Temple–Kato bounds from the top down for a quartic single well

(a) A particle on the line has H = −d²/dx² + V with V = x⁴ − x/4 (ħ²/2m = 1). E₀ < E₁ < … are its levels. Starting from a crude lower bound on E₂, enclose E₁ and then E₀.
(b) As in (a), with V = 2x⁴ − x/4.

Bounds are rounded outwards (lower ones down, upper ones up). Gaps and percentages come from the rounded numbers as printed.

(a) The harmonic potential V₀ = 25x²/9 − 5x/27 has levels eₙ = (5/3)(2n + 1) − 1/324. Since
  V − V₀ + 17/8 = x⁴ − 25x²/9 − 7x/108 + 17/8 = (x² − 17/12)² + (1/18)(x − 7/12)² + 257/2592 ≥ 0
min–max gives E₂ ≥ 2699/324 − 17/8 = 4021/648 > 31/5.

Write η for a state's mean energy and σ² for its variance. For χ = xφ with φ = e^(−x²), (H − 4)χ = (x⁵ − 4x³ − x²/4 + 2x)φ. Averaging over the normalized φ², x is Gaussian with mean 0 and variance 1/4, so ⟨x²⟩ = 1/4, ⟨x³⟩ = 0, ⟨x⁴⟩ = 3/16, ⟨x⁵⟩ = 0, ⟨x⁶⟩ = 15/64, ⟨x⁷⟩ = 0, ⟨x⁸⟩ = 105/256 and ⟨x¹⁰⟩ = 945/1024. Then
  ‖χ‖² = ⟨x²⟩ = 1/4
  (χ, (H − 4)χ) = ⟨x⁶ − 4x⁴ − x³/4 + 2x²⟩ = 15/64 − 3/4 + 1/2 = −1/64
  ‖(H − 4)χ‖² = ⟨x¹⁰ − 8x⁸ − x⁷/2 + 20x⁶ + 2x⁵ − 255x⁴/16 − x³ + 4x²⟩ = 945/1024 − 105/32 + 75/16 − 765/256 + 1 = 349/1024
so η₁ = 4 + (−1/64)/(1/4) = 63/16 and σ₁² = (349/1024)/(1/4) − (1/16)² = 87/64. As (H − E₁)(H − 31/5) ≥ 0, E₁ ≥ 63/16 − (87/64)/(31/5 − 63/16) = 9663/2896 > 3.336.

Now E₁ ≥ 10/3 serves in Temple's inequality for the lowest level. For ψ = φ = e^(−3x²/4), (H − 1)ψ = (x⁴ − 9x²/4 − x/4 + 1/2)φ. Averaging over the normalized φ², x is Gaussian with mean 0 and variance 1/3, so ⟨x⟩ = 0, ⟨x²⟩ = 1/3, ⟨x³⟩ = 0, ⟨x⁴⟩ = 1/3, ⟨x⁵⟩ = 0, ⟨x⁶⟩ = 5/9 and ⟨x⁸⟩ = 35/27. Then
  (ψ, (H − 1)ψ) = ⟨x⁴ − 9x²/4 − x/4 + 1/2⟩ = 1/3 − 3/4 + 1/2 = 1/12
  ‖(H − 1)ψ‖² = ⟨x⁸ − 9x⁶/2 − x⁵/2 + 97x⁴/16 + 9x³/8 − 35x²/16 − x/4 + 1/4⟩ = 35/27 − 5/2 + 97/48 − 35/48 + 1/4 = 73/216
so η = 1 + 1/12 = 13/12 and σ² = 73/216 − (1/12)² = 143/432. Thus E₀ ≥ 13/12 − (143/432)/(10/3 − 13/12) = 455/486 > 0.936.

Since E₀ ≤ 13/12, also (H − 13/12)(H − E₁) ≥ 0, and χ gives Kato's E₁ ≤ 63/16 + (87/64)/(63/16 − 13/12) = 9675/2192 < 4.414.

So 0.936 ≤ E₀ ≤ 1.084, a gap of 13% of the zero-point energy (1.13). Numerically (uncertified) E₀ ≈ 1.0521. On the same scale the lower bound misses it by 10%, and the upper by 2.8%. The interval 3.336 ≤ E₁ ≤ 4.414, around the numerical 3.7987, is 39% of the numerical spacing.

(b) The harmonic potential V₀ = 169x²/36 has levels eₙ = (13/6)(2n + 1). Since
  V − V₀ + 16/5 = 2x⁴ − 169x²/36 − x/4 + 16/5 = 2(x² − 5/4)² + (5/24)(x − 3/5)² + 7x²/72 ≥ 0
min–max gives E₂ ≥ 65/6 − 16/5 = 229/30 > 15/2.

For χ = xφ with φ = e^(−x²), (H − 5)χ = (2x⁵ − 4x³ − x²/4 + x)φ. Averaging over the normalized φ², x is Gaussian with mean 0 and variance 1/4, so ⟨x²⟩ = 1/4, ⟨x³⟩ = 0, ⟨x⁴⟩ = 3/16, ⟨x⁵⟩ = 0, ⟨x⁶⟩ = 15/64, ⟨x⁷⟩ = 0, ⟨x⁸⟩ = 105/256 and ⟨x¹⁰⟩ = 945/1024. Then
  ‖χ‖² = ⟨x²⟩ = 1/4
  (χ, (H − 5)χ) = ⟨2x⁶ − 4x⁴ − x³/4 + x²⟩ = 15/32 − 3/4 + 1/4 = −1/32
  ‖(H − 5)χ‖² = ⟨4x¹⁰ − 16x⁸ − x⁷ + 20x⁶ + 2x⁵ − 127x⁴/16 − x³/2 + x²⟩ = 945/256 − 105/16 + 75/16 − 381/256 + 1/4 = 37/64
so η₁ = 5 + (−1/32)/(1/4) = 39/8 and σ₁² = (37/64)/(1/4) − (1/8)² = 147/64. As (H − E₁)(H − 15/2) ≥ 0, E₁ ≥ 39/8 − (147/64)/(15/2 − 39/8) = 4.

Now E₁ ≥ 39/10 serves in Temple's inequality for the lowest level. For ψ = φ = e^(−x²), (H − 1)ψ = (2x⁴ − 4x² − x/4 + 1)φ. With ⟨x⟩ = 0 as well,
  (ψ, (H − 1)ψ) = ⟨2x⁴ − 4x² − x/4 + 1⟩ = 3/8 − 1 + 1 = 3/8
  ‖(H − 1)ψ‖² = ⟨4x⁸ − 16x⁶ − x⁵ + 20x⁴ + 2x³ − 127x²/16 − x/2 + 1⟩ = 105/64 − 15/4 + 15/4 − 127/64 + 1 = 21/32
so η = 1 + 3/8 = 11/8 and σ² = 21/32 − (3/8)² = 33/64. Thus E₀ ≥ 11/8 − (33/64)/(39/10 − 11/8) = 473/404 > 1.170.

Since E₀ ≤ 11/8, also (H − 11/8)(H − E₁) ≥ 0, and χ gives Kato's E₁ ≤ 39/8 + (147/64)/(39/8 − 11/8) = 177/32 < 5.532.

So 1.170 ≤ E₀ ≤ 1.375, a gap of 15% of the zero-point energy (1.39). Numerically (uncertified) E₀ ≈ 1.3308. On the same scale the lower bound misses it by 12%, and the upper by 3.2%. The interval 4.000 ≤ E₁ ≤ 5.532, around the numerical 4.7867, is 44% of the numerical spacing.